Li₃He¹⁰⁺ as a centred triangle: a lower bound from the local energy, built term by term

An electron moves around these fixed nuclei, with positions (x, y, z) in bohr:
  1: charge 2 at (0, 0, 0)
  2: charge 3 at (0.4, 0, 0)
  3: charge 3 at (−0.2, 0.346, 0)
  4: charge 3 at (−0.2, −0.346, 0)
E is the ground-state energy. In atomic units, without the constant repulsion between the nuclei, H = −∇²/2 + V, where V is the sum over the nuclei of −(charge)/(distance from the nucleus). Write Δ for ∇².
A variational calculation with many Gaussians gives E ≈ −21.40 (computed). The task is to prove a lower bound without a basis set.

Terms that are alike share a coefficient, and are written as sums:
  Σ is over all the nuclei
  Σ_A is over nucleus 1
  Σ_B is over nuclei 2, 3 and 4
  Σ_K is over the pairs (1, 2), (1, 3) and (1, 4), 0.40 apart
Inside a sum, a is the electron's distance from the first nucleus and b from the second. So |∇a| = 1 and Δa = 2/a, and c = ∇a·∇b is the cosine of the angle between the directions to the two nuclei. Also r² = x² + y² + z².

The local energy of φ = exp(−S) is
  W = Hφ/φ = V + ΔS/2 − |∇S|²/2.
For any state ψ, integration by parts gives ⟨ψ|H − W|ψ⟩ = ∫|∇ψ − ψ∇φ/φ|²/2 ≥ 0, so E ≥ inf W (Barta's inequality). Here S must be finite inside the region. It may have cusps, but no kink across a surface, which would add a delta function to W. W is concave in the coefficients of S, so optimizing them is a convex problem with one constraint for each configuration, and only a few constraints are active. Adding a multiple of f to S changes W at the rate Δf/2 − ∇S·∇f. It can raise the best bound by at most its coefficient times the sum of these rates, weighted by the active constraints' Lagrange multipliers. Limits are for ε → 0⁺. Where W diverges, the constraint is that its leading coefficient is not negative, and the rates are those of that coefficient. The rates use the printed coefficients. Multipliers and optimized values are only computed. The multipliers add up to 1, apart from those where W diverges, and negligible ones are left out. “Proved” means that W ≥ the bound was verified for all configurations by interval arithmetic on boxes, with 1/r as a coordinate far away, and with each pole bounded through its coefficient. Proved bounds are rounded down, and the gaps and their percentages come from the bounds and E as printed.

Start with S = α Σ_A(a) + β Σ_B(a), a product of orbitals on all the nuclei. W's poles at the nuclei must not be negative, so α ≥ 2 and β ≥ 3. But far away all the ∇a are parallel, so |∇S|² tends to at least 121, and the best bound is only −121/2. S needs each cusp only near its own nucleus.

Each new term comes from a scan of simple ones, with additive constants sized from the variational calculation. Every candidate in turn is added, with all the coefficients roughly optimized, and one is picked by how close its bound comes to the computed E, with a penalty for a long formula. The other candidates shown are sampled afterwards, favouring those that gain, but leaving out any that beat it or nearly tie. Pairs of the candidates shown are tried too, though some may be skipped. A pair is kept only if it looks clearly better than those tried that include the term picked and have no tiny coefficient. The search also tries dropping a term that it added earlier, or changing any additive constant in it. These tries are reported only when they are adopted.

Round 1. About 130 candidates are tried for a term γf, including these:
  f = Σ_K(b/(0.1 + a)), Δf = Σ_K(2/(b(0.1 + a)) − 2b/(a(0.1 + a)²) − 2c/(0.1 + a)² + 2b/(0.1 + a)³).
  f = Σ_K(1/(a + b)), Δf = Σ_K(−2/(a(a + b)²) − 2/(b(a + b)²) + 4(1 + c)/(a + b)³).
  f = ln(2 Σ_A(exp(−3a)) + Σ_B(exp(−3a))).
  f = Σ_K(b/(0.3 + a)), Δf = Σ_K(2/(b(0.3 + a)) − 2b/(a(0.3 + a)²) − 2c/(0.3 + a)² + 2b/(0.3 + a)³).
With all the coefficients optimized again:
  f | best γ | bound
  Σ_K(b/(0.1 + a)) | −0.16 | −29.89
  Σ_K(1/(a + b)) | −0.30 | −32.58
  ln(2 Σ_A(exp(−3a)) + Σ_B(exp(−3a))) | −1.5 | −21.72
  Σ_K(b/(0.3 + a)) | −0.79 | −29.40
Keep ln(2 Σ_A(exp(−3a)) + Σ_B(exp(−3a))), so that S = α Σ_A(a) + β Σ_B(a) + γ ln(2 Σ_A(exp(−3a)) + Σ_B(exp(−3a))).
With γ = −1.54, β = 0.76 and α = −1.15, E ≥ −21.73 is proved, which leaves a gap of 0.33 to the computed E.
At the optimum, the active constraints are:
  (1) (−0.21, 0.37, 0.2), 0.20 from nucleus 3: multiplier 0.58
  (2) (−0.06, 0.1, 0.14), 0.18 from nucleus 1: multiplier 0.42

Round 2. About 90 candidates are tried for a term δf, including these:
  f = Σ_B(ln(0.3 + a²)), Δf = Σ_B(6/(0.3 + a²) − 4a²/(0.3 + a²)²).
  f = Σ_B(√(0.03 + a²)), Δf = Σ_B(3/√(0.03 + a²) − a²/((0.03 + a²)√(0.03 + a²))).
  f = Σ_K(1/(a + b)).
  f = ln(0.03 Σ_A(exp(−3a)) + Σ_B(exp(−3a))).
The rates are left out, because not all their weighted sums are reliable.
With all the coefficients optimized again:
  f | best δ | bound
  Σ_B(ln(0.3 + a²)) | 0.13 | −21.62
  Σ_B(√(0.03 + a²)) | 0.30 | −21.59
  Σ_K(1/(a + b)) | 0.0015 | −21.70
  ln(0.03 Σ_A(exp(−3a)) + Σ_B(exp(−3a))) | no gain (meaning under about 1% of what is left to gain)
Keep Σ_B(√(0.03 + a²)), so that S = α Σ_A(a) + β Σ_B(a) + γ ln(2 Σ_A(exp(−3a)) + Σ_B(exp(−3a))) + δ Σ_B(√(0.03 + a²)).
With δ = 0.3, γ = −1.55, β = 0.493 and α = −1.186, E ≥ −21.593 is proved, which leaves a gap of 0.19.
At the optimum, the active constraints are:
  (1) (−0.2, 0.35, 0.25), 0.25 from nucleus 3: multiplier 0.6
  (2) (−0.064, 0.113, 0.114), 0.17 from nucleus 1: multiplier 0.4
  (3) (ε − 0.2, 0.346, 0), on nucleus 3: εW → β − 1.62γ − 3 (to three digits), multiplier 0.41

Round 3. About 90 candidates are tried for a term ηf, including these:
  f = Σ_B(ln(0.03 + a²)), Δf = Σ_B(6/(0.03 + a²) − 4a²/(0.03 + a²)²).
  f = z²/(0.3 + r²)², Δf = 2/(0.3 + r²)² − 28z²/(0.3 + r²)³ + 24r²z²/(0.3 + r²)⁴.
  f = Σ_B(ln(1 + a)), Δf = Σ_B(2/(a(1 + a)) − 1/(1 + a)²).
  f = (x³ − 3xy²)/(0.3 + r²)², Δf = −36x³/(0.3 + r²)³ + 108xy²/(0.3 + r²)³ + 24r²x³/(0.3 + r²)⁴ − 72r²xy²/(0.3 + r²)⁴.
  f = √(0.03 + r²), Δf = 3/√(0.03 + r²) − r²/((0.03 + r²)√(0.03 + r²)).
  f = Σ_K(1/(a² + b²)), Δf = Σ_K(−12/(a² + b²)² + 8a²/(a² + b²)³ + 8b²/(a² + b²)³ + 16abc/(a² + b²)³).
  f = Σ_K(1/(0.3 + ab)), Δf = Σ_K(−2a/(b(0.3 + ab)²) − 2b/(a(0.3 + ab)²) − 2c/(0.3 + ab)² + 2a²/(0.3 + ab)³ + 2b²/(0.3 + ab)³ + 4abc/(0.3 + ab)³).
With all the coefficients optimized again:
  f | rates at (1), (2), (3) | weighted sum | best η | bound
  Σ_B(ln(0.03 + a²)) | −17, 14, 0 | −4.6 | −0.0054 | −21.581
  z²/(0.3 + r²)² | −3.6, 0.43, 0 | −2.0 | no gain
  Σ_B(ln(1 + a)) | −2.94, 3.00, 1.00 | −0.15 | −0.062 | −21.587
  (x³ − 3xy²)/(0.3 + r²)² | −6.8, −1.5, 0 | −4.7 | −0.024 | −21.520
  √(0.03 + r²) | −1.9, 3.4, 0 | 0.22 | 0.021 | −21.589
  Σ_K(1/(a² + b²)) | 104, −164, 0 | −3.2 | no gain
  Σ_K(1/(0.3 + ab)) | 23.4, −27.0, −4.44 | 1.4 | 0.027 | −21.562
Keep (x³ − 3xy²)/(0.3 + r²)², so that S = α Σ_A(a) + β Σ_B(a) + γ ln(2 Σ_A(exp(−3a)) + Σ_B(exp(−3a))) + δ Σ_B(√(0.03 + a²)) + η(x³ − 3xy²)/(0.3 + r²)².
With η = −0.024, δ = 0.2, γ = −1.49, β = 0.592 and α = −1.056, E ≥ −21.524 is proved, which leaves a gap of 0.12.
At the optimum, the active constraints are:
  (1) (−0.02, 0, 0.2), 0.20 from nucleus 1: multiplier 0.646
  (2) (−0.42, 0.3, 0), 0.22 from nucleus 3: multiplier 0.35
  (3) (−0.206, 0.357, 0), 0.013 from nucleus 3: multiplier 0.004
  (4) (ε − 0.2, 0.346, 0), on nucleus 3: εW → β − 1.62γ − 3 (to three digits), multiplier 0.17

Round 4. Try other constants in the term Σ_B(√(0.03 + a²)), written as Σ_B(√(k + a²)):
  k = 0.01: −21.567
  k = 0.1: −21.477
  k = 0.2: −21.504
Keep k = 0.1, so that S = α Σ_A(a) + β Σ_B(a) + γ ln(2 Σ_A(exp(−3a)) + Σ_B(exp(−3a))) + δ Σ_B(√(0.1 + a²)) + η(x³ − 3xy²)/(0.3 + r²)².
With η = −0.023, δ = 0.26, γ = −1.525, β = 0.57 and α = −1.144, E ≥ −21.48 is proved, which leaves a gap of 0.080.
At the optimum, the active constraints are:
  (1) (−0.49, 0.24, 0), 0.31 from nucleus 3: multiplier 0.49
  (2) (−0.09, 0.16, 0), 0.18 from nucleus 1: multiplier 0.43
  (3) (−0.26, 0.45, 0), 0.12 from nucleus 3: multiplier 0.08

Round 5. About 70 candidates are tried for a term ζf, including these:
  f = Σ_K(1/(a + b)).
  f = ln(Σ(1/(0.2 + a))), for which, with m for the sum, ∇m = Σ((−1/(0.2 + a)²)∇a), Δm = Σ(2/(0.2 + a)³ − 2/(a(0.2 + a)²)) and Δf = Δm/m − |∇m|²/m².
  f = Σ_K(1/(a² + b²)).
  f = Σ_K(ln(a + b)), Δf = Σ_K(2/(a(a + b)) + 2/(b(a + b)) − 2(1 + c)/(a + b)²).
One more from the sample is left out, because its weighted sum of rates is unreliable.
With all the coefficients optimized again:
  f | rates at (1), (2), (3) | weighted sum | best ζ | bound
  Σ_K(1/(a + b)) | 20, −63, 29 | −15 | −0.0022 | −21.454
  ln(Σ(1/(0.2 + a))) | 4.05, −3.84, 1.16 | 0.43 | 0.020 | −21.472
  Σ_K(1/(a² + b²)) | 83, −900, 120 | −340 | −0.00018 | −21.449
  Σ_K(ln(a + b)) | −17, 32, −19 | 3.9 | 0.0075 | −21.454
Keep Σ_K(1/(a² + b²)), so that S = α Σ_A(a) + β Σ_B(a) + γ ln(2 Σ_A(exp(−3a)) + Σ_B(exp(−3a))) + δ Σ_B(√(0.1 + a²)) + η(x³ − 3xy²)/(0.3 + r²)² + ζ Σ_K(1/(a² + b²)).
With ζ = −0.0002, η = −0.02, δ = 0.31, γ = −1.543, β = 0.526 and α = −1.185, E ≥ −21.452 is proved, which leaves a gap of 0.052.

So far, S = −1.185 Σ_A(a) + 0.526 Σ_B(a) − 1.543 ln(2 Σ_A(exp(−3a)) + Σ_B(exp(−3a))) + 0.31 Σ_B(√(0.1 + a²)) − 0.02(x³ − 3xy²)/(0.3 + r²)² − 0.0002 Σ_K(1/(a² + b²))
gives E ≥ −21.452. The gap is 0.24% of the binding energy, −E.

The search went further. Those steps are left out, as each gained little or was not proved, but they did lead to a better bound. The best one proved is E ≥ −21.446, which leaves a gap of 0.046, and comes from
  S = −1.195 Σ_A(a) + 0.507 Σ_B(a) − 1.55 ln(2 Σ_A(exp(−3a)) + Σ_B(exp(−3a))) + 0.33 Σ_B(√(0.1 + a²)) − 0.014(x³ − 3xy²)/(0.3 + r²)² − 0.0002 Σ_K(1/(a² + b²)) − 0.003(x³ − 3xy²)/(0.3 + r²)³.